The saturation field of the Kondo lattice model on a two-dimensional net with triangles, hexagons and three sites per cell

Spin-½ electrons move on an infinite two-dimensional lattice with sites A, B and C in each cell. Each site i also has a localized spin ½, labelled i′. Each cell's bonds, with the far end's cell offset in brackets, are of four types:
  α: A–B, A–B(1,0)
  β: A–C, A–C(1,0)
  γ: B–C
  δ: C–A(0,1)
Coordination numbers are 5 for A, 3 for B, and 4 for C.

  H = −Σ_bonds t T_ij + Σ_sites J_K S_i·S_i′,

with T_ij = Σ_σ (c†_iσ c_jσ + h.c.), n_i = n_i↑ + n_i↓ and S_i the spin at i. Here t = 1 and J_K = 1.5. There is n = 1 electron per site. A field adds −ω times the total Sᶻ. What is the least ω = ω_c at which the state with all spins up is a ground state?

Bounds are rounded outwards (lower ones down, upper ones up), and Lanczos's values of Δ up. Percentages come from the printed bounds.

A lower bound on ω_c. The polarized state cannot hop, and is an eigenstate of H with energy 0.375 per site. If one flipped spin changes H by Δ, a dilute gas of them wins for ω < −Δ. Apply 3 S⁻_A − S⁻_B − 2 S⁻_C, summed over the cells R with phase exp(ik·R) at k = (0, 0). Lanczos's recursion from this state has the diagonal elements −0.75, −0.75, −0.75, −0.75, −0.75 and squared couplings 1791/112, 20704/1393, ≈13.314, ≈14.086. Numbers marked ≈ are rounded from exact fractions, which the later steps use. Two vectors give Δ = −0.75 − √(0 + 1791/112) ≤ −4.7488, and further ones −6.3046, −6.9678 and −7.3302.
A larger basis has every configuration, up to translation, that H reaches in a few steps from a flip within one site. With 134 of them, the lowest Δ is about −7.437 at k = (0, 0), −7.169 at (0, π/2), −6.591 at (0, π), −6.690 at (2π/3, −2π/3), −6.085 at (2π/3, 2π/3), −6.053 at (π, 0) and −6.149 at (π, π/2). At k = (0, 0) the proved bounds are:
steps | configurations | ω_c is at least
1 | 18 | 5.2166
2 | 42 | 6.3989
3 | 82 | 7.1402
4 | 134 | 7.4373
6 | 280 | 7.7442
9 | 598 | 7.9115
11 | 878 | 7.9583
The flip can also fall apart. A hole at k = (0, 0) changes H by at most −3.5769, and a distant down electron at k = (0, 0) by at most −4.4880, so ω_c ≥ 8.0649, which is better.

An upper bound. Spread the terms of one cell of H − ωSᶻ − μ Σ n_i over equivalent places in a cluster operator h, or in several (I, II, …). The whole is then a positive sum of symmetric copies of these, so if all spins up is lowest in each, it is an exact ground state. The table has the least ω for which this was proved, with each type of term's total shared equally and with the shares optimized. In equal sharing, each of several clusters counts once for every symmetric copy that it has per cell. Sites are named by position, so B10 is site B of cell (1,0).
row | sites | bonds | equal weights | optimized | excess over 8.0649 | seconds
(a) | B00 C00; A00 B00; A00 C00; C00 A01 | 1γ; 1α; 1β; 1δ | 9.726 | 9.009 | 12% | 0.5
(b) | A00 B00 C00; B00 C00 A01 | 1α 1β 1γ; 1γ 1δ | 9.319 | 8.095 | 0.37% | 0.6
(c) | A00 B00 C00 A01 | 1α 1β 1γ 1δ | 9.100 | 8.085 | 0.25% | 0.4

Row (c), with sites numbered from 1 as listed, has bonds α 12, β 13, γ 23, δ 34. At ω = 8.09 and μ = −0.465, take
  h = −2 T_12 − 2 T_13 − T_23 − T_34 + 0.736 S_1·S_1′ + 0.764 S_4·S_4′ + 1.5 S_2·S_2′ + 1.5 S_3·S_3′ + 0.419 n_1 + 0.046 n_4 + 0.465 n_2 + 0.465 n_3 − 5.969 Sᶻ_1 − 2.121 Sᶻ_4 − 3.948 Sᶻ_1′ − 4.142 Sᶻ_4′ − 8.09 Sᶻ_2 − 8.09 Sᶻ_2′ − 8.09 Sᶻ_3 − 8.09 Sᶻ_3′.
All spins up has −21.75. With Sᶻ lower by ½, 1, 3/2, … the lowest levels exceed that by about 0.002, 0.004, 0.77, 1.81, 4.25, 5.82, 8.26, 10.30, 12.85, 17.50, 20.80, 25.34, 28.91, 34.94, 41.59, 48.54. So ω_c ≤ 8.09. The table's 8.085 has a separate certificate, not shown, with less rounded coefficients.

Row (c) is best, and equal weights reach only 9.1. Result: 8.0649 ≤ ω_c ≤ 8.085. So no larger complex can lie more than 0.0201 per flip below the best of the trial states. The upper bound comes from the separate certificate for row (c).